Bound states of a waveguide link with two leads

· · · · A B
· C · D E ·
← F G H I ·
· · ↓ · · ·

The lettered columns are 1, 2, 2, 1 and 1 wide, and the rows, from the top, 1, 1 and 1 high. Each arrow continues its row or column to infinity. With hard walls, bound the eigenvalues λₙ of −∇² below the continuum.

Bounds are rounded outwards (lower ones down, upper ones up).

The leads are 1 and 2 wide, so the continuum's edge is π²/4 = 2.467401. Cutting off the leads and separating these pieces, with Neumann conditions on all sides that aren't entirely wall, can only lower any level that lies below the edge:

piece | size | hard on | levels/π²
AB | 2×1 | left, right, top | too high: (1/2)² + (1/2)² = 1/2
CF | 1×2 | bottom, top | too high: 0 + (1/2)² = 1/4
DH | 2×2 | bottom, top | too high: 0 + (1/2)² = 1/4
EI | 1×2 | right, bottom | too high: (1/2)² + (1/4)² = 5/16
G | 2×1 | top | too high: 0 + (1/2)² = 1/4

No value is below 1/4, which already rules out such a level.

Cut each lead off. A hard wall at the cut raises the levels. A Robin wall with the coefficient κ = √(t − ε), where t is that lead's threshold, can only lower any level that lies below the energy ε. With ε at the edge, finite elements (Lehmann–Goerisch from below, Ritz from above) bracket the count:

lead kept, in widths | Robin levels ≥ | hard levels ≤ | count | time
0 | 3.386 | 3.419 | 0 | 0.4 s
1/2 | 2.929 | 3.410 | 0 | 0.4 s
3/2 | 2.599 | 3.000 | 0 | 0.5 s

So no level lies below the edge.